Cluster expansion of a lattice gas on the layered tetragonal lattice: how to share the energy among clusters

The infinite layered tetragonal lattice consists of the integer points (x, y, z), with metric R² = 2x² + 2y² + 3z². Each site has an occupation n = 0 or 1, and H = Σ V nᵢnⱼ + Σ W nᵢnⱼnₖ − Σ μ nᵢ, counting each pair once, with couplings labelled by symmetry class. W acts on every image of the right triangle (0,0,0), (1,0,0), (0,1,0) (4 per site).

class | R² | example | pairs per site
1 | 2 | (0,0,0) to (1,0,0) | 2
2 | 3 | (0,0,0) to (0,0,1) | 1

Bound the ground-state energy per site, E₀, for (V₁, V₂, W, μ) = (8, −3, 2, 35), (6, 2, 1, 30) and (8, −6, 3, 51).

With spatial averages θ = ⟨n⟩, P = ⟨nᵢnⱼ⟩ and T = ⟨nᵢnⱼnₖ⟩, the energy per site is E = 2V₁P₁ + V₂P₂ + 4WT − μθ. If a cluster's energy ε averages to E over its symmetry images, then E₀ ≥ min ε. Equal shares divide each coefficient by the number of such terms in the cluster. Optimized shares, from a linear program, move weight between terms that are congruent under the lattice's symmetries. Consistent marginals also allow differences of congruent products that are not in H, which average to zero too. Every bound is checked exactly on all states. The clusters need not be nested, and a site's letter also stands for its value.

sites | cluster | terms in θ, P₁, P₂, T | states up to symmetry
5 | a (0,0,−1), b (0,0,0), c (1,0,0), d (0,1,0), e (0,0,1) | 5, 2, 2, 1 | 18
8 | a (0,0,0), b (1,0,0), c (0,1,0), d (1,1,0), e (0,0,1), f (1,0,1), g (0,1,1), k (1,1,1) | 8, 8, 4, 8 | 34
10 | a (0,−1,0), b (−1,0,0), c (0,0,0), d (1,0,0), e (0,1,0), f (0,−1,1), g (−1,0,1), k (0,0,1), l (1,0,1), m (0,1,1) | 10, 8, 5, 8 | 123
12 | a (0,0,0), b (1,0,0), c (0,1,0), d (1,1,0), e (0,0,1), f (1,0,1), g (0,1,1), k (1,1,1), l (0,0,2), m (1,0,2), o (0,1,2), p (1,1,2) | 12, 12, 8, 12 | 378
13 | a (0,0,0), b (1,0,0), c (2,0,0), d (0,1,0), e (2,1,0), f (0,2,0), g (1,2,0), k (2,2,0), l (1,0,1), m (0,1,1), o (1,1,1), p (2,1,1), r (1,2,1) | 13, 12, 4, 8 | 1236

The 8-site cluster can be checked by hand. The table below lists its states up to symmetry, with their sums of the terms in θ, P₁, P₂, T, and their energies.
For (8, −3, 2, 35), equal shares for (θ, P₁, P₂, T) are (−35/8, 2, −3/4, 1), which gives ε₁ ≥ −19.
For (6, 2, 1, 30), equal shares are (−15/4, 3/2, 1/2, 1/2), which gives ε₂ ≥ −15.
For (8, −6, 3, 51), equal shares are (−51/8, 2, −3/2, 3/2), which gives ε₃ ≥ −127/4.

abcdefgk | sums of its terms | 8ε₁ | 4ε₂ | 8ε₃
00000000 | 0, 0, 0, 0 | 0 | 0 | 0
00000001 | 1, 0, 0, 0 | −35 | −15 | −51
00000011 | 2, 1, 0, 0 | −54 | −24 | −86
00000110 | 2, 0, 0, 0 | −70 | −30 | −102
00000111 | 3, 2, 0, 1 | −65 | −31 | −109
00001111 | 4, 4, 0, 4 | −44 | −28 | −92
00010001 | 2, 0, 1, 0 | −76 | −28 | −114
00010010 | 2, 0, 0, 0 | −70 | −30 | −102
00010011 | 3, 1, 1, 0 | −95 | −37 | −149
00010110 | 3, 0, 0, 0 | −105 | −45 | −153
00010111 | 4, 2, 1, 1 | −106 | −44 | −172
00011000 | 2, 0, 0, 0 | −70 | −30 | −102
00011001 | 3, 0, 1, 0 | −111 | −43 | −165
00011010 | 3, 1, 0, 0 | −89 | −39 | −137
00011011 | 4, 2, 1, 1 | −106 | −44 | −172
00011110 | 4, 2, 0, 1 | −100 | −46 | −160
00011111 | 5, 4, 1, 4 | −85 | −41 | −155
00110011 | 4, 2, 2, 0 | −120 | −44 | −196
00110101 | 4, 2, 1, 0 | −114 | −46 | −184
00110110 | 4, 1, 1, 0 | −130 | −52 | −200
00110111 | 5, 3, 2, 1 | −131 | −51 | −219
00111100 | 4, 2, 0, 0 | −108 | −48 | −172
00111101 | 5, 3, 1, 1 | −125 | −53 | −207
00111111 | 6, 5, 2, 4 | −110 | −48 | −202
01100110 | 4, 0, 2, 0 | −152 | −56 | −228
01100111 | 5, 2, 2, 1 | −147 | −57 | −235
01101001 | 4, 0, 0, 0 | −140 | −60 | −204
01101011 | 5, 2, 1, 1 | −141 | −59 | −223
01101111 | 6, 4, 2, 4 | −126 | −54 | −218
01110111 | 6, 4, 3, 2 | −148 | −56 | −254
01111011 | 6, 4, 2, 2 | −142 | −58 | −242
01111110 | 6, 4, 2, 2 | −142 | −58 | −242
01111111 | 7, 6, 3, 5 | −127 | −53 | −237
11111111 | 8, 8, 4, 8 | −112 | −48 | −232

For (8, −3, 2, 35), take particles only where x + y ≡ 0 mod 2 (2-site cell, space group P4/mmm). Its moments (θ, P₁, P₂, T) are (1/2, 0, 1/2, 0), so E₀ ≤ −19. The table gives a lowest state of each cluster under equal shares, and its lower bounds. Gaps, in brackets, are relative to the ordering energy (a uniformly random configuration’s energy minus this one’s), −53/4 + 19 = 23/4. An entry “same” repeats the bound to its left.

sites | lowest state | equal | optimized | marginals
5 | 10111 | −28 (157%) | −20 (17%) | same
8 | 01100110 | −19 | same | same
10 | 1101111011 | −152/5 (198%) | −20 (17%) | same
12 | 011001100110 | −19 | same | same
13 | 0101101011011 | −319/13 (96%) | −20 (17%) | −39/2 (8.7%)

So E₀ = −19. On 5 sites equal shares pick 10111, which, averaged over the cluster's symmetries, gives ⟨b⟩ = 0 but ⟨a⟩ = 1, although these are congruent. On 13 sites optimized shares still allow 0101101011011 (1/3) and 1011110101110 (2/3), which give ⟨bmo⟩ = 0 but ⟨alo⟩ = 1/3.

For (6, 2, 1, 30), take particles only where x + y + z ≡ 0 mod 2 (2-site cell, space group I4/mmm). Its moments are (1/2, 0, 0, 0), so E₀ ≤ −15. Gaps, in brackets, are relative to the ordering energy, −11 + 15 = 4. Consistent marginals gain nothing over optimized shares on these clusters.

sites | lowest state | equal | optimized
5 | 10111 | −24 (225%) | −46/3 (8.3%)
8 | 01101001 | −15 | same
10 | 1101111011 | −112/5 (185%) | −46/3 (8.3%)
12 | 011010010110 | −15 | same
13 | 1010010111011 | −240/13 (87%) | −46/3 (8.3%)

So E₀ = −15.

For (8, −6, 3, 51), take vacancies only at (0,0,0), with periods (0,0,1), (2,0,0), (0,2,0) (4-site cell, space group P4/mmm). Its moments are (3/4, 1/2, 3/4, 1/4), so E₀ ≤ −127/4. Gaps, in brackets, are relative to the ordering energy, −43/2 + 127/4 = 41/4.

sites | lowest state | equal | optimized | marginals
5 | 10111 | −204/5 (88%) | −98/3 (8.9%) | same
8 | 01110111 | −127/4 | same | same
10 | 1101111011 | −228/5 (135%) | −98/3 (8.9%) | same
12 | 011101110111 | −127/4 | same | same
13 | 0101101011011 | −486/13 (55%) | −98/3 (8.9%) | −127/4

So E₀ = −127/4.

The linear programs for the two largest clusters took 0.2 s on 12 sites and 0.5 s on 13 sites.